Temple's inequality by Wick ordering in two dimensions

(a) A particle in two dimensions has H = −∇² + V with V = x⁴/2 + y⁴/10 + x²y/5 + x² (ħ²/2m = 1). E₀ is its lowest energy. Enclose E₀ from the mean and variance of H in a Gaussian.
(b) As in (a), with V = x⁴/2 + y⁴/10 + x²y/5 + x² + y².
(c) As in (a), with V = x⁴/2 + y⁴/10 + x²y/5 + x² + 4y².

Bounds are rounded outwards (lower ones down, upper ones up), and energy variances are rounded up. Gaps and percentages come from the rounded numbers as printed.

(a) The ground state is unchanged by every reversal of coordinates that keeps V; let E₁ be the next such level. With V₀ = x² + 4y²/9,
  V − V₀ = (1/2)(x² + y/5)² + (1/10)(y² − 209/90)² − 43681/81000
V₀'s first such excited state is the one that grows as y times its Gaussian, at 1 + 2/3 + 4/3 = 3, so E₁ ≥ 3 − 43681/81000 > 12/5 = ρ. If E₁ ≥ ρ, then (H − E₀)(H − ρ) ≥ 0, so a state of mean energy η < ρ and variance σ² gives Temple's bounds η − σ²/(ρ − η) ≤ E₀ ≤ η.

If a Gaussian φ² gives x the variance α, the Wick powers :x²: = x² − α, :x³: = x³ − 3αx and :x⁴: = x⁴ − 6αx² + 3α² are orthogonal, with ⟨(:xⁿ:)²⟩ = n!αⁿ. Mixed powers are their products. In them, the constant term of Hφ/φ is η and the rest gives σ².

Take φ = e^(−3x²/4 − y²/2), with variances (1/3, 1/2). Then
  Hφ/φ = x⁴/2 + y⁴/10 + x²y/5 − 5x²/4 − y² + 5/2
    = (1/2):x⁴: + (1/10):y⁴: + (1/5):x²y: − (1/4):x²: − (7/10):y²: + (1/15):y: + 73/40
  σ² = (1/2)²(8/27) + (1/10)²(3/2) + (1/5)²(1/9) + (1/4)²(2/9) + (7/10)²(1/2) + (1/15)²(1/2) ≤ 0.355
with 69% of that from :y²:. So η = 73/40 and E₀ ≥ 73/40 − 0.355/(12/5 − 73/40) = 1111/920 > 1.207.

Take φ = e^(−3x²/4 − 3y²/8), with variances (1/3, 2/3). Then
  Hφ/φ = x⁴/2 + y⁴/10 + x²y/5 − 5x²/4 − 9y²/16 + 9/4
    = (1/2):x⁴: + (1/10):y⁴: + (1/5):x²y: − (1/4):x²: − (13/80):y²: + (1/15):y: + 211/120
  σ² = (1/2)²(8/27) + (1/10)²(128/27) + (1/5)²(4/27) + (1/4)²(2/9) + (13/80)²(8/9) + (1/15)²(2/3) ≤ 0.168
with 44% of that from :x⁴:. So η = 211/120 and E₀ ≥ 211/120 − 0.168/(12/5 − 211/120) = 9877/6600 > 1.496.

So 1.496 ≤ E₀ ≤ 1.759, a gap of 15% of the zero-point energy. Numerically (uncertified) E₀ ≈ 1.7300. On the same scale the lower bounds 1.207 and 1.496 miss it by 30% and 14%, and the upper bounds 1.825 and 1.759 by 5.5% and 1.7%.

(b) With V₀ = x² + 121y²/100,
  V − V₀ = (1/2)(x² − y²/5 − 1/5)² + (2/25)(y² − 25/16)² + (1/5)(xy + x/2)² + 3x²/20 − 689/3200
V₀'s first such excited state is the one that grows as y times its Gaussian, at 1 + 11/10 + 11/5 = 43/10, so E₁ ≥ 43/10 − 689/3200 > 4 = ρ.

Take φ = e^(−3x²/4 − y²/2), with variances (1/3, 1/2). Then
  Hφ/φ = x⁴/2 + y⁴/10 + x²y/5 − 5x²/4 + 5/2
    = (1/2):x⁴: + (1/10):y⁴: + (1/5):x²y: − (1/4):x²: + (3/10):y²: + (1/15):y: + 93/40
  σ² = (1/2)²(8/27) + (1/10)²(3/2) + (1/5)²(1/9) + (1/4)²(2/9) + (3/10)²(1/2) + (1/15)²(1/2) ≤ 0.155
with 48% of that from :x⁴:. So η = 93/40 and E₀ ≥ 93/40 − 0.155/(4 − 93/40) = 5983/2680 > 2.232.

Take φ = e^(−3x²/4 − 3y²/5), with variances (1/3, 5/12). Then
  Hφ/φ = x⁴/2 + y⁴/10 + x²y/5 − 5x²/4 − 11y²/25 + 27/10
    = (1/2):x⁴: + (1/10):y⁴: + (1/5):x²y: − (1/4):x²: − (19/100):y²: + (1/15):y: + 371/160
  σ² = (1/2)²(8/27) + (1/10)²(625/864) + (1/5)²(5/54) + (1/4)²(2/9) + (19/100)²(25/72) + (1/15)²(5/12) ≤ 0.114
with 65% of that from :x⁴:. So η = 371/160 and E₀ ≥ 371/160 − 0.114/(4 − 371/160) > 2.250.

So 2.250 ≤ E₀ ≤ 2.319, a gap of 3.0% of the zero-point energy. Numerically (uncertified) E₀ ≈ 2.3057. On the same scale the lower bounds 2.232 and 2.250 miss it by 3.2% and 2.4%, and the upper bounds 2.325 and 2.319 by 0.84% and 0.58%.

(c) With V₀ = x² + 4y²,
  V − V₀ = (1/2)(x² + y/5)² + (1/10)(y² − 5/3)² + 47y²/150 − 5/18
V₀'s first such excited state is the one that grows as x² times its Gaussian, at 1 + 2 + 2 + 2 = 7, so E₁ ≥ 7 − 5/18 > 67/10 = ρ.

Take φ = e^(−3x²/4 − y²), with variances (1/3, 1/4). Then
  Hφ/φ = x⁴/2 + y⁴/10 + x²y/5 − 5x²/4 + 7/2
    = (1/2):x⁴: + (1/10):y⁴: + (1/5):x²y: − (1/4):x²: + (3/20):y²: + (1/15):y: + 523/160
  σ² = (1/2)²(8/27) + (1/10)²(3/32) + (1/5)²(1/18) + (1/4)²(2/9) + (3/20)²(1/8) + (1/15)²(1/4) ≤ 0.0951
with 78% of that from :x⁴:. So η = 523/160 and E₀ ≥ 523/160 − 0.0951/(67/10 − 523/160) > 3.2410.

So 3.2410 ≤ E₀ ≤ 3.2688, a gap of 0.85% of the zero-point energy. Numerically (uncertified) E₀ ≈ 3.25969. On the same scale the lower bound misses it by 0.57%, and the upper by 0.28%.